48 particles with the Coulomb repulsion 1/r in a periodic 3D cell

48 identical classical particles lie in a periodic cell of volume 48, which is the primitive cell of an fcc lattice. They and their images interact by v(r) = 1/r, in a uniform neutralizing background. Enclose e₀, the least value of the energy per particle e.

Bounds are rounded outwards (lower ones down, upper ones up) after allowing for numerical error, which can move even a round value. Gaps come from the printed bounds.

The edges are 4.079, 4.079, 4.079, and the wave exp(2πik·x) with indices (n₁ n₂ n₃) has k² = q/33.281, where q = 3n₁² + 3n₂² + 3n₃² − 2n₁n₂ − 2n₁n₃ − 2n₂n₃. Take Ewald's split v = s + w with s = erfc(√π r)/r, and let a hat denote the Fourier transform. Then e = b + ½ Σ s(r) + ½ Σ m ŵ(k). The first sum is over a particle's partners and images, averaged over particles, and the second over k ≠ 0, with m = |Σ exp(2πik·x)|²/2304. The constant is b = [−ŝ(0) − w(0)]/2 = −1.5. Both sums are nonnegative, so e₀ ≥ −1.5001.

A Bravais lattice fits if its reciprocal basis has integer indices with determinant ±48. The best found are:
basis | q | first three r (partners) | ½ Σ s | ½ Σ m ŵ | e, at most
(2 −1 −2) (3 −1 2) (3 4 4) | 35, 40, 43 | 1.016 (2), 1.098 (2), 1.127 (2) | 0.02832 | 0.03132 | −1.4403
(1 4 1) (3 0 3) (0 2 4) | 36, 36, 44 | 1.02 (2), 1.14 (8), 1.178 (2) | 0.0282 | 0.0316 | −1.4402
(3 −1 0) (3 3 0) (4 3 4) | 36, 36, 43 | 1.02 (2), 1.051 (2), 1.105 (2) | 0.02944 | 0.03245 | −1.4381
(3 0 3) (3 4 3) (1 −2 −3) | 36, 36, 40 | 1.02 (2), 1.034 (2), 1.14 (4) | 0.03004 | 0.03311 | −1.4368
The best of 304 numerical descents is lower by 0.0011. A particle's nearest partners average 2 at 1.05, 2 at 1.07, 2 at 1.13, 4 at 1.17 and 2 at 1.20, and its verified energy gives e₀ ≤ −1.4414.

Following Delsarte and Yudin, move a function g(x) = Σ g_k cos(2πk·x)/48 from the first sum to the second. Both stay nonnegative if g lies below s summed over images and g_k ≥ −ŵ(k), and the bound rises by [g₀ − g(0)]/2. Linear programs find g, and Taylor bounds on boxes prove the inequality. Gaps are relative to the 0.0586 between b and the upper bound. Unused waves have g_k = 0, so their ½ Σ m ŵ is dropped, which is listed for the best trial on the same scale. The relaxed (dual) optimum can give an unused wave an impossible m ≤ −0.002, and the first with k² < 5.5 is named.
q up to | waves | lower bound | gap | dropped | violated | seconds
12 | 58 | −1.4932 | 88% | 53% | m(2 2 0) = −0.83 | 0.4
24 | 136 | −1.4824 | 70% | 53% | m(3 3 1) = −0.15 | 0.5
40 | 282 | −1.4744 | 56% | 24% | m(5 4 3) = −0.023 | 1.3
80 | 748 | −1.4476 | 11% | under 0.1% | m(5 5 1) = −0.11 | 4.3
120 | 1410 | −1.4465 | 8.7% | under 0.1% | m(7 6 6) = −0.028 | 9.0
160 | 2108 | −1.4465 | 8.7% | under 0.1% | m(9 5 4) = −0.085 | 14
So −1.4465 ≤ e₀ ≤ −1.4414.

Some waves of the best certificate, with m averaged over those related by symmetry (uncertified; 0 means zero within the solvers' tolerance):
indices | number | q | k | ŵ | ŵ + g_k | m, relaxed | m, trial
(1 1 1) | 8 | 3 | 0.300 | 2.66 | 2.67 | 0 | 0
(1 1 0) | 6 | 4 | 0.347 | 1.82 | 1.82 | 0 | 0
(2 1 1) | 12 | 8 | 0.490 | 0.622 | 0.611 | 0 | 0
(3 2 2) | 24 | 19 | 0.756 | 0.0928 | 0.0713 | 0 | 0
(3 2 1) | 24 | 20 | 0.775 | 0.0802 | 0.0587 | 0 | 0
(3 3 2) | 24 | 24 | 0.849 | 0.0458 | 0.0270 | 0 | 0
(3 3 1) | 24 | 27 | 0.901 | 0.0307 | 0.0140 | 0 | 0
(3 3 3) | 8 | 27 | 0.901 | 0.0307 | 0.0133 | 0 | 0
(4 2 2) | 12 | 32 | 0.981 | 0.0161 | 0.0031 | 0 | 0.011
(4 3 2) | 48 | 35 | 1.025 | 0.0111 | 0.0010 | 0 | 0.031
(3 3 0) | 6 | 36 | 1.040 | 0.00984 | 0 | 0.091 | 0
(4 3 3) | 24 | 36 | 1.040 | 0.00984 | 0.00033 | 0 | 0
(4 3 1) | 24 | 40 | 1.096 | 0.00607 | 0 | 0.090 | 0.11
(4 4 3) | 24 | 43 | 1.137 | 0.00425 | 0 | 0.20 | 0.16
(4 4 2) | 24 | 44 | 1.150 | 0.00378 | 0 | 0.14 | 0.083
(4 4 4) | 8 | 48 | 1.201 | 0.00238 | 0 | 0.11 | 0
(4 4 1) | 24 | 51 | 1.238 | 0.00169 | 0 | 0.015 | 0
(5 3 3) | 24 | 51 | 1.238 | 0.00169 | 0.00010 | 0 | 0
(5 3 2) | 24 | 52 | 1.250 | 0.00150 | 0 | 0.065 | 0.11
(5 4 3) | 48 | 56 | 1.297 | 0.000957 | 0.00086 | 0 | 0
Over all waves, and from unrounded values, the trial's ½ Σ (ŵ + g_k) m is 44% of the gap, with 15% from (4 3 2), and its pairs' s − g is the rest.

The infinite bcc crystal has e = −1.4442. That lies within the enclosure, so no frustration is proved.